Moment hierarchy for the spin-1/2 Heisenberg model on the ruby lattice, J = (0.5, 1)

Spins 1/2 sit on the infinite ruby lattice (3.4.6.4). Its 2D cell has six sites (A1 to A6), and A4(0,1) is A4 shifted by (0,1) cells. Each cell's twelve bonds form two symmetry classes:
class 1, J₁ = 0.5: A1–A3, A1–A6, A2–A4, A2–A5, A3–A6, A4–A5 (making triangles)
class 2, J₂ = 1: A1–A2, A1–A4(0,1), A2–A3(−1,0), A3–A5(0,1), A4–A6(−1,0), A5–A6 (making hexagons)
H = Σ J Sᵢ·Sⱼ counts each bond once, with ħ = 1. Bound the ground-state energy per site, e.

Bounds and proved ranges are rounded outwards (lower ends down, upper ends up), and a tiny safety margin can shift even round values. Gaps and percentages come from the printed numbers.

Let c₁, c₂ be the means of ⟨S·S⟩ over each class. Then e = 0.5 c₁ + c₂. Squares give a first bound. Their four-spin terms cancel by S×S = iS, and an unbonded pair is given its extreme S·S.
Let S be A1's spin, and L₁ the sum over A3, A6 and L₂ the sum over A2, A4(0,1). For U = −2.2 S − 0.2 L₁ − 0.5 L₂ + iS×(0.4 L₁ + L₂) and V = 1.1 + S·(0.4 L₁ + L₂),
  0 ≤ U†·U + V² = 4.84 + 3.2 S·L₁ + 6.8 S·L₂ + 0.16 L₁² + 0.8 L₁·L₂ + L₂².
On average S·L₁ = 2c₁, S·L₂ = 2c₂, L₁² = 1.5 + 2c₁, L₁·L₂ ≤ 1 and L₂² ≤ 2, so 6.72 c₁ + 13.6 c₂ ≥ −7.88.
Multiplying by 5/68 gives e ≥ −0.57942 + R, with the remainder R = 0.00589 c₁ (rounded away from zero). Since c₁ ≥ −3/4, R ≥ −0.00442. So e ≥ −0.5839.

Any state bounds e from above. These repeat a unit along the given cell vectors, perhaps with commuting or disjoint gates on top, so that interval arithmetic can evaluate them on the infinite lattice.
optimized unit | repeated by | e ≤
18 unentangled spins | (1,1) (1,−2) | −0.3125 + 10⁻⁶
18 spins with 36 commuting gates exp(−iθSᶻSᶻ), one a bond, in local axes | (1,1) (1,−2) | −0.4484
one 12-site cluster | (1,0) (1,−2) | −0.4732
two 12-site clusters joined by eight 3-site gates | (2,−2) (1,1) | −0.4750

The matrix ⟨P†Q⟩ over any list of operators is positive semidefinite in every state. A ground state averaged over symmetries keeps its energy, so entries can be equated under translations and 12 point operations, and many vanish or coincide by spin symmetries and time reversal. Optimizing over the remaining entries, or moments, is a semidefinite program, whose dual certificate is verified in interval arithmetic. The list is centred on A1, with 1 included, and reach is the sum of an operator's sites' distances from the centre, in bonds. For example, with A1, A3, A2 as sites 0 to 2, the matrix's real part, summed over components, includes
P \ Q | S₀ | S₁ | S₂ | iS₀×S₁ | iS₀×S₂
S₀ | 3/4 | c₁ | c₂ | −c₁ | −c₂
S₁ | c₁ | 3/4 | ⟨S₁·S₂⟩ | c₁ | 0
S₂ | c₂ | ⟨S₁·S₂⟩ | 3/4 | 0 | c₂
iS₀×S₁ | −c₁ | c₁ | 0 | 3/8 − (1/2)c₁ | (1/2)⟨S₁·S₂⟩
iS₀×S₂ | −c₂ | 0 | c₂ | (1/2)⟨S₁·S₂⟩ | 3/8 − (1/2)c₂

rung | operators added (how many) | moments | e ≥ | relative gap to −0.4750 | uncertified c₁, c₂ | seconds
1 | Sᵢ to reach 1 (5) | 5 | −0.9376 | 97% | −0.38, −0.75 | <0.1
2 | Sᵢ to reach 5 (61) | 73 | −0.9376 | 97% | −0.38, −0.75 | <0.1
3 | Sᵢ·Sⱼ on bonds to reach 6 (38) | 147 | −0.6811 | 43% | −0.24, −0.56 | 0.1
4 | Sᵢ×Sⱼ on bonds to reach 8 (67) | 418 | −0.5251 | 11% | −0.15, −0.45 | 0.5
5 | rank-2 SᵢSⱼ on bonds to reach 6 (38) | 418 | −0.5251 | 11% | −0.15, −0.45 | 0.5
6 | products of spins two steps apart to reach 3 (57) | 936 | −0.5195 | 9.4% | −0.15, −0.44 | 2
7 | three-spin products to reach 3 (64) | 1394 | −0.5090 | 7.2% | −0.14, −0.44 | 4
8 | Sᵢ·Sⱼ on bonds to reach 10 (104); Sᵢ×Sⱼ on bonds to reach 12 (148); rank-2 SᵢSⱼ on bonds to reach 10 (104); products of spins two steps apart to reach 7 (306); three-spin products to reach 6 (208) | 6998 | −0.5054 | 6.4% | −0.13, −0.44 | 140
Rank 2 is the symmetric traceless part of the tensor product, and pairs two steps apart get all three products. Three-spin products live on connected triples, as Sᵢ(Sⱼ·Sₖ) and Sᵢ·(Sⱼ×Sₖ). The levels of a two-arm star require 2c₂ ≥ −1, but rungs 1, 2 and 3 have −1.50, −1.50 and −1.12. Rung 4 has −0.90.

Starting from rung 7's −0.5090, each group of operators is either dropped or extended by one shell, and the extensions' gains were used to choose rung 8:
operators | e ≥ if dropped | next reach (how many) | moments | e ≥ if extended
Sᵢ | −0.5129 | 6 (85) | 1643 | −0.5089
Sᵢ·Sⱼ on bonds | −0.5090 | 7 (62) | 1499 | −0.5088
Sᵢ×Sⱼ on bonds | −0.5155 | 9 (97) | 1668 | −0.5085
rank-2 SᵢSⱼ on bonds | −0.5090 | 7 (62) | 1499 | −0.5090
products of spins two steps apart | −0.5098 | 4 (126) | 1893 | −0.5076
three-spin products | −0.5195 | 4 (88) | 1635 | −0.5088
Dropping three-spin products costs most, 0.0105 or 31% of that rung's gap. Of the extensions that were run, that of products of spins two steps apart gains most, 0.0014 or 4.1% of that rung's gap. Adding Sᵢ·Sⱼ on bonds gained 0.2565 at first, but none of that is lost by dropping them now.

Rung 8 raises the −0.5839 worked out above to −0.5054, with a separate certificate that isn't printed. So −0.5054 ≤ e ≤ −0.4750, which is 0.1625 to 0.1929 below the unentangled state's −0.3125. Diagonalizing 18 sites with periods (1,1) (1,−2) gives an uncertified −0.5057, which the lower bound rules out for the infinite lattice. Minimizing and maximizing a mean under rung 7 and e ≤ −0.4750 bounds it too.
symmetry-averaged mean | rung 8, uncertified | best trial state | proved range
c₁ | −0.132 | −0.058 | −0.218 to −0.016
c₂ | −0.439 | −0.446 | −0.467 to −0.366
S·S on A1–A5 (2 steps) | 0.101 | not run | −0.002 to 0.166
S·S on A1–A4 (2 steps) | 0.078 | not run | −0.033 to 0.133
S·S on A1–A5(1,0) (3 steps) | −0.130 | not run | −0.329 to 0.239
S·S on A1–A5(−1,1) (3 steps) | −0.206 | not run | −0.369 to −0.014
S·S on A1–A2(1,−1) (4 steps) | 0.070 | not run | not run

At other values of J₁, rung 7 and a state with commuting gates, its repeating unit and angles chosen afresh for each row, give these bounds, beside the rung's uncertified means:
J₁ | e ≥ | e ≤ | relative gap | c₁ | c₂ | S·S on A1–A5
−0.1 | −0.4697 | −0.4180 | 12% | 0.05 | −0.46 | −0.05
0.1 | −0.4694 | −0.4114 | 14% | −0.04 | −0.47 | 0.04
0.3 | −0.4846 | −0.4281 | 13% | −0.10 | −0.45 | 0.09
0.7 | −0.5391 | −0.4724 | 14% | −0.16 | −0.43 | 0.11
0.9 | −0.5734 | −0.4999 | 15% | −0.18 | −0.41 | 0.12
1.3 | −0.6509 | −0.5642 | 15% | −0.20 | −0.38 | 0.12